Adsorbed layer on the square lattice, with V₁, V₃, V₄ and V₅

The infinite square lattice consists of the integer points (x, y), with metric R² = x² + y². Each site has an occupation n = 0 or 1, and H = Σ V nᵢnⱼ, counting each pair once, with couplings labelled by symmetry class. The particles model adatoms on the hollow sites of an fcc(100) face, ignoring any lower symmetry of the substrate.

class | R² | example | pairs per site
1 | 1 | (0,0) to (1,0) | 2
3 | 4 | (0,0) to (2,0) | 2
4 | 5 | (0,0) to (2,1) | 4
5 | 8 | (0,0) to (2,2) | 2

Bound the least energy per site E₀ at each coverage θ from 0 to 1/2, for (V₁, V₃, V₄, V₅) = (−5, 2, 2, 1), (6, 1, −1, −1), (20, 11, 5, 4) and (12, 4, −1, 1).

With spatial averages θ = ⟨n⟩ and P = ⟨nᵢnⱼ⟩, the energy per site is E = 2V₁P₁ + 2V₃P₃ + 4V₄P₄ + 2V₅P₅. An inequality that holds in every state of a small cluster can be averaged over all the cluster's symmetry images. That makes it a linear constraint on these moments in any configuration, periodic or not. Below, a, b, c, … are the values on a cluster's sites, in order, and brackets give the classes of their pairs. Coexisting domains of two structures attain the chord between their points (θ, E). Kanamori's method proves a chord to be E₀ by writing E minus the chord as a sum of nonnegative terms.

For (−5, 2, 2, 1), E = −10P₁ + 4P₃ + 8P₄ + 2P₅. A search of periodic cells suggests these structures, with moments (θ, P₁, P₃, P₄, P₅):
I: the empty lattice; (0, 0, 0, 0, 0); E = 0
II: particles only at (0,0), (3,0), (0,3), (3,3), with periods (4,0), (0,4) (16-site 4×4 cell); (1/4, 1/8, 0, 0, 0); E = −5/4
III: particles only where y ≡ 0, 1 mod 4 (4-site cell); (1/2, 3/8, 1/4, 1/8, 0); E = −7/4

On the straight row a (0,0), b (1,0), c (2,0) [ab, bc in class 1; ac in 3], the integer N = a−b+c has ⟨N⟩ = θ and ⟨N²⟩ = 3θ − 4P₁ + 2P₃, so N(N−1) ≥ 0 gives L₁ = θ − 2P₁ + P₃ ≥ 0.
On the 4-site cluster a (−1,−1), b (0,0), c (1,0), d (0,1) [bc, bd in 1; ab, cd in a further class 2, with R² = 2; ac, ad in 4], N = a−b+c+d has ⟨N⟩ = 2θ and ⟨N²⟩ = 4θ − 4P₁ + 4P₄, so N(N−1) ≥ 0 gives L₂ = θ − 2P₁ + 2P₄ ≥ 0.
Chord I–II is exact, as E + 5θ = 4L₁ + L₂ + 6P₄ + 2P₅ ≥ 0.
On the square a (0,0), b (2,0), c (0,2), d (2,2) [ab, ac, bd, cd in 3; ad, bc in 5], N = a+b+c+d has ⟨N⟩ = 4θ and ⟨N²⟩ = 4θ + 8P₃ + 4P₅, so (N−1)(N−2) ≥ 0 gives L₃ = 1 − 4θ + 4P₃ + 2P₅ ≥ 0.
Chord II–III is exact, as E − (−2θ − 3/4) = L₁ + 4L₂ + (3/4)L₃ + (1/2)P₅ ≥ 0.

So at chemical potential μ the ground state has θ = 1/4 for −5 < μ < −2. A linear program at fixed θ also bounds E₀, starting from the range that the one-site moment leaves each term alone (Fréchet's inequalities). The table gives its bound at the θ of II and III as larger clusters are admitted, and the worst gap there, relative to the 11/4 by which III beats a random arrangement with the same θ, which has E = 1.

θ | 1/4 | 1/2 | gap
each term alone (Fréchet) | −5/2 | −5 | 118%
plus L on ≤ 3 sites | −3/2 | −3 | 45%
plus L on ≤ 4 sites | −5/4 | −7/4 | 0

For (6, 1, −1, −1), E = 12P₁ + 2P₃ − 4P₄ − 2P₅. The candidates are:
I: θ = 0, E = 0
IV: particles only where x − y ≡ 0 mod 3 (3-site cell); (1/3, 0, 0, 1/6, 1/6); E = −1
V: particles only where x + y ≡ 0 mod 2 (2-site √2×√2 cell); (1/2, 0, 1/2, 0, 1/2); E = 0

On (0,0), (1,0), (2,2) [ab in 1; bc in 4; ac in 5], (a+b−c)(a+b−c−1) ≥ 0 gives L₄ = θ + P₁ − P₄ − P₅ ≥ 0.
On a (0,0), b (1,0), c (0,1), d (2,1), e (2,2) [ab, ac, de in 1; bc, bd in 2; cd in 3; ad, be, ce in 4; ae in 5], N = a+b+c−d−e has ⟨N⟩ = θ and ⟨N²⟩ = 5θ + 6P₁ − 2P₃ − 6P₄ − 2P₅, so N(N−1) ≥ 0 gives L₅ = 2θ + 3P₁ − P₃ − 3P₄ − P₅ ≥ 0.
Chord I–IV is exact, as E + 3θ = L₄ + L₅ + 8P₁ + 3P₃ ≥ 0.
On the sites of L₁, (a+b+c−1)(a+b+c−2) ≥ 0 gives L₆ = 1 − 3θ + 2P₁ + P₃ ≥ 0.
Chord IV–V is exact, as E − (6θ − 3) = L₄ + L₅ + 3L₆ + 2P₁ ≥ 0.
So θ = 1/3 for −3 < μ < 6. At θ = 1/2 the linear program's bound, with Fréchet's inequalities always kept, drops from 0 to −1 without L₅ and −6/5 without L₆. No other single L matters there.

For (20, 11, 5, 4), E = 40P₁ + 22P₃ + 20P₄ + 8P₅. The candidates are:
I: θ = 0, E = 0
VI: particles only where 4x − y ≡ 0, 3 mod 14 (14-site cell); (1/7, 0, 0, 0, 0); E = 0
VII: particles only where x − y ≡ 0 mod 5 (5-site cell); (1/5, 0, 0, 0, 1/10); E = 4/5
VIII: particles only where x − y ≡ 0 mod 4 (4-site cell); (1/4, 0, 0, 0, 1/4); E = 2
IV: θ = 1/3, E = 14/3
IX: particles only where x − y ≡ 0, 2 mod 5 (5-site cell); (2/5, 0, 1/5, 1/10, 1/5); E = 8
V: θ = 1/2, E = 15

Chord I–VI is exact, as E = 40P₁ + 22P₃ + 20P₄ + 8P₅ ≥ 0.
On a (0,0), b (1,0), c (2,0), d (0,1), e (1,1), f (2,1), g (0,2), k (1,2), l (2,2), add these lines, whose means follow the arrows:
  e − (a + b + c + d + f + g + k + l) → −7θ
  ab + ad + bc + cf + dg + fl + gk + kl → 8P₁
  2(ac + ag + cl + gl) + bk + df → 10P₃
  af + ak + bg + bl + cd + ck + dl + fg → 8P₄
  2(al + cg) → 4P₅
  bd + bf + dk + fk − (ae + ce + eg + el) → 0, in class 2
Over 2⁹ states the least sum is −1, so L₇ = 1 − 7θ + 8P₁ + 10P₃ + 8P₄ + 4P₅ ≥ 0.
Chord VI–VII is exact, as E − (14θ − 2) = 2L₇ + 24P₁ + 2P₃ + 4P₄ ≥ 0.
On a (0,0), b (2,0), c (0,1), d (2,1), e (0,2), f (2,2) [ac, bd, ce, df in 1; ab, ae, bf, cd, ef in 3; ad, bc, cf, de in 4; af, be in 5], N = a+b+c+d+e+f has ⟨N⟩ = 6θ and ⟨N²⟩ = 6θ + 8P₁ + 10P₃ + 8P₄ + 4P₅, so (N−1)(N−2) ≥ 0 gives L₈ = 1 − 6θ + 4P₁ + 5P₃ + 4P₄ + 2P₅ ≥ 0.
Chord VII–VIII is exact, as E − (24θ − 4) = 4L₈ + 24P₁ + 2P₃ + 4P₄ ≥ 0.
On a (0,0), b (2,0), c (0,1), d (2,1), e (0,2) [ac, bd, ce in 1; ab, ae, cd in 3; ad, bc, de in 4; be in 5], N = a+b+c+d+e has ⟨N⟩ = 5θ and ⟨N²⟩ = 5θ + 6P₁ + 6P₃ + 6P₄ + 2P₅, so (N−1)(N−2) ≥ 0 gives L₉ = 1 − 5θ + 3P₁ + 3P₃ + 3P₄ + P₅ ≥ 0.
Chord VIII–IV is exact, as E − (32θ − 6) = 2L₈ + 4L₉ + 20P₁ ≥ 0.
On the sites of L₈, N = a+b+2c+d+e+f has ⟨N⟩ = 7θ and ⟨N²⟩ = 9θ + 12P₁ + 12P₃ + 12P₄ + 4P₅, so (N−2)(N−3) ≥ 0 gives L₁₀ = 3 − 13θ + 6P₁ + 6P₃ + 6P₄ + 2P₅ ≥ 0.
On the sites of L₈, N = a+b+c+d+e+f has ⟨N⟩ = 6θ and ⟨N²⟩ = 6θ + 8P₁ + 10P₃ + 8P₄ + 4P₅, so (N−2)(N−3) ≥ 0 gives L₁₁ = 3 − 12θ + 4P₁ + 5P₃ + 4P₄ + 2P₅ ≥ 0.
Chord IV–IX is exact, as E − (50θ − 12) = 2L₁₀ + 2L₁₁ + 20P₁ ≥ 0.
On the parallelogram a (0,−1), b (0,0), c (2,0), d (2,1) [ab, cd in 1; bc in 3; ac, bd in 4; ad in 5], N = a+b+c+d has ⟨N⟩ = 4θ and ⟨N²⟩ = 4θ + 4P₁ + 2P₃ + 4P₄ + 2P₅, so (N−1)(N−2) ≥ 0 gives L₁₂ = 1 − 4θ + 2P₁ + P₃ + 2P₄ + P₅ ≥ 0.
On a (−1,0), b (0,0), c (1,0), d (0,2) [ab, bc in 1; ac, bd in 3; ad, cd in 4], N = a+b+c+d has ⟨N⟩ = 4θ and ⟨N²⟩ = 4θ + 4P₁ + 4P₃ + 4P₄, so (N−1)(N−2) ≥ 0 gives L₁₃ = 1 − 4θ + 2P₁ + 2P₃ + 2P₄ ≥ 0.
Chord IX–V is exact, as E − (70θ − 20) = 10L₆ + 8L₁₂ + 2L₁₃ ≥ 0.
So θ = 1/7 for 0 < μ < 14, θ = 1/5 for 14 < μ < 24, θ = 1/4 for 24 < μ < 32, θ = 1/3 for 32 < μ < 50 and θ = 2/5 for 50 < μ < 70. At θ = 1/2 the linear program's bound drops from 15 to 125/9 without L₆, 13 without L₁₂ and 44/3 without L₁₃. No other single L matters there.

For (12, 4, −1, 1), E = 24P₁ + 8P₃ − 4P₄ + 2P₅. The candidates are:
I: θ = 0, E = 0
X: particles only where 2x − y ≡ 0, 3 mod 8 (8-site cell); (1/4, 0, 0, 1/8, 0); E = −1/2
IV: θ = 1/3, E = −1/3
XI: particles only where 2x + y ≡ 0, 1 mod 4 (4-site cell); (1/2, 1/8, 1/4, 3/8, 0); E = 7/2

On the sites of L₂, N = b+c+d−a has ⟨N⟩ = 2θ and ⟨N²⟩ = 4θ + 4P₁ − 4P₄, so N(N−1) ≥ 0 gives L₁₄ = θ + 2P₁ − 2P₄ ≥ 0.
Chord I–X is exact, as E + 2θ = 2L₁₄ + 20P₁ + 8P₃ + 2P₅ ≥ 0.
Chord X–IV is exact, as E − (2θ − 1) = L₃ + 2L₁₄ + 20P₁ + 4P₃ ≥ 0.
On the sites of L₇, add:
  −(b + d + e + f + k) − 2(a + c + g + l) → −13θ
  ab + ad + bc + be + cf + de + dg + ef + ek + fl + gk + kl → 12P₁
  ac + ag + cl + gl → 4P₃
  al + cg → 2P₅
Over 2⁹ states the least sum is −4, so L₁₅ = 4 − 13θ + 12P₁ + 4P₃ + 2P₅ ≥ 0.
Chord IV–XI is exact, as E − (23θ − 8) = 4L₆ + 2L₁₄ + L₁₅ ≥ 0.
So θ = 1/4 for −2 < μ < 2 and θ = 1/3 for 2 < μ < 23. At θ = 1/2 the linear program's bound drops from 7/2 to 45/14 without L₆ and 17/5 without L₁₅. No other single L matters there.

The searches whose results were kept took 0.3 s, with candidate clusters and inequalities already listed.